Sobolev-type inequalities for a three-term power-law potential in three dimensions

(a) A particle in three dimensions has H = −∇² + V with V = r³/4 + r²/4 − 10/r (ħ²/2m = 1). E₀ is its lowest energy. Bound E₀ from below by integrals over the classically allowed region.
(b) E₀ is its lowest energy with angular momentum ℓ = 3. The rest is as in (a).

Bounds are rounded outwards (lower ones down, upper ones up), and integrals are rounded up. Gaps and percentages come from the rounded numbers as printed.

(a) The ground state has no node, so work among radial states. Here ∇²ψ = ψ″ + 2ψ′/r, with weight r².

On the line, a well −v binds with energy at most κ², where κ^(2p − 1) = Cₚ∫vᵖ, C₁ = 1/2, C₂ = 3/16 and C₃ = 5/36 (Keller's sharp form of Sobolev's inequality). In the variable ln r, H ≥ μ says that the well r²(μ − V) binds with κ ≤ 1/2. V increases, so for μ = V(R) it is enough that Cₚ∫r^(2p − 1)(μ − V)ᵖ dr over (0, R) is at most (1/2)^(2p − 1).

With r = Rs, μ − V = a(1 − s³) + b(1 − s²) + k(1/s − 1), where a = R³/4, b = R²/4 and k = 10/R. Let Iₚ = ∫r^(2p − 1)(μ − V)ᵖ over (0, R).

I₁ = R²(3a/10 + b/4 + k/2) = 3R⁵/40 + R⁴/16 + 5R. At R = 0.195, with each term rounded up, that is at most 0.0001 + 0.0001 + 0.975 = 0.9752, within the allowed 1, so E₀ ≥ (1/4)·0.195³ + (1/4)·0.195² − 10/0.195 > −51.271.

I₂ = R⁴(9a²/140 + 13ab/126 + 5ak/42 + b²/24 + bk/10 + k²/12) = 9R¹⁰/2240 + 13R⁹/2016 + R⁸/384 + 25R⁶/84 + R⁵/4 + 25R²/3. At R = 0.275, with each term rounded up, that is at most 0.0001 + 0.0001 + 0.0001 + 0.0002 + 0.0004 + 0.6303 = 0.6312, within the allowed 2/3, so E₀ ≥ (1/4)·0.275³ + (1/4)·0.275² − 10/0.275 > −36.340.

I₃ = R⁶(a³/60 + 73a²b/1848 + 13a²k/330 + 269ab²/8580 + 74abk/1155 + 4ak²/105 + b³/120 + 11b²k/420 + 9bk²/280 + k³/60) = R¹⁵/3840 + 73R¹⁴/118272 + 269R¹³/549120 + R¹²/7680 + 13R¹¹/528 + 37R¹⁰/924 + 11R⁹/672 + 20R⁷/21 + 45R⁶/56 + 50R³/3. At R = 0.235, with each term rounded up, that is at most 0.0001 + 0.0001 + 0.0001 + 0.0001 + 0.0001 + 0.0001 + 0.0001 + 0.0001 + 0.0002 + 0.2163 = 0.2173, within the allowed 9/40, so E₀ ≥ (1/4)·0.235³ + (1/4)·0.235² − 10/0.235 > −42.537.

Upper bound. The mean energy of any trial state is at least E₀. The state ψ = e^(−ar) has ⟨rⁿ⁺¹⟩/⟨rⁿ⟩ = (n + 3)/(2a), and kinetic energy a². So ⟨H⟩ = a² + 15/(8a³) + 3/(4a²) − 10a, which has a minimum near a = 5.01, and a = 5 gives E₀ ≤ 25 + 3/200 + 3/100 − 50 = −4991/200 = −24.955.

So −36.340 ≤ E₀ ≤ −24.955, a gap of 45% of the kinetic energy (25.1). Numerically (uncertified) E₀ ≈ −24.9552. On the same scale the lower bounds −51.271, −36.340 and −42.537 miss it by 105%, 45% and 70%, and the upper by 0.00080%.

(b) Writing ψ = r³Yf(r), with Y a spherical harmonic, makes f a radial function in 9 dimensions, with ∇²f = f″ + 8f′/r and weight r⁸.

In the variable ln r, H ≥ μ says that the well r²(μ − V) binds with κ ≤ 7/2. V increases, so for μ = V(R) it is enough that Cₚ∫r^(2p − 1)(μ − V)ᵖ dr over (0, R) is at most (7/2)^(2p − 1).

With r = Rs, μ − V = a(1 − s³) + b(1 − s²) + k(1/s − 1), where a = R³/4, b = R²/4 and k = 10/R.

I₁ = R²(3a/10 + b/4 + k/2) = 3R⁵/40 + R⁴/16 + 5R. At R = 1.3, with each term rounded up, that is at most 0.279 + 0.179 + 6.5 = 6.958, within the allowed 7, so E₀ ≥ (1/4)·1.3³ + (1/4)·1.3² − 10/1.3 > −6.721.

I₂ = R⁴(9a²/140 + 13ab/126 + 5ak/42 + b²/24 + bk/10 + k²/12) = 9R¹⁰/2240 + 13R⁹/2016 + R⁸/384 + 25R⁶/84 + R⁵/4 + 25R²/3. At R = 2.52, with each term rounded up, that is at most 41.5 + 26.5 + 4.3 + 76.3 + 25.5 + 53 = 227.1, within the allowed 686/3, so E₀ ≥ (1/4)·2.52³ + (1/4)·2.52² − 10/2.52 > 1.620.

I₃ = R⁶(a³/60 + 73a²b/1848 + 13a²k/330 + 269ab²/8580 + 74abk/1155 + 4ak²/105 + b³/120 + 11b²k/420 + 9bk²/280 + k³/60) = R¹⁵/3840 + 73R¹⁴/118272 + 269R¹³/549120 + R¹²/7680 + 13R¹¹/528 + 37R¹⁰/924 + 11R⁹/672 + 20R⁷/21 + 45R⁶/56 + 50R³/3. At R = 2.59, with each term rounded up, that is at most 413 + 378 + 116 + 12 + 867 + 544 + 86 + 745 + 243 + 290 = 3694, within the allowed 151263/40, so E₀ ≥ (1/4)·2.59³ + (1/4)·2.59² − 10/2.59 > 2.159.

Upper bound. The state f = e^(−a²r²/2) has ⟨rⁿ⁺²⟩/⟨rⁿ⟩ = (n + 9)/(2a²) and ⟨r⟩ = 128/(35√π·a), and kinetic energy 9a²/2. So ⟨H⟩ = 9a²/2 + 32/(7√π·a³) + 9/(8a²) − 64a/(7√π), which has a minimum near a = 1.18, and a = 6/5 gives E₀ ≤ 162/25 + 500/(189√π) + 25/32 − 384/(35√π) < 2.564.

So 2.159 ≤ E₀ ≤ 2.564, a gap of 6.4% of the kinetic energy (6.29). Numerically (uncertified) E₀ ≈ 2.5188. On the same scale the lower bounds −6.721, 1.620 and 2.159 miss it by 147%, 14% and 5.7%, and the upper by 0.72%.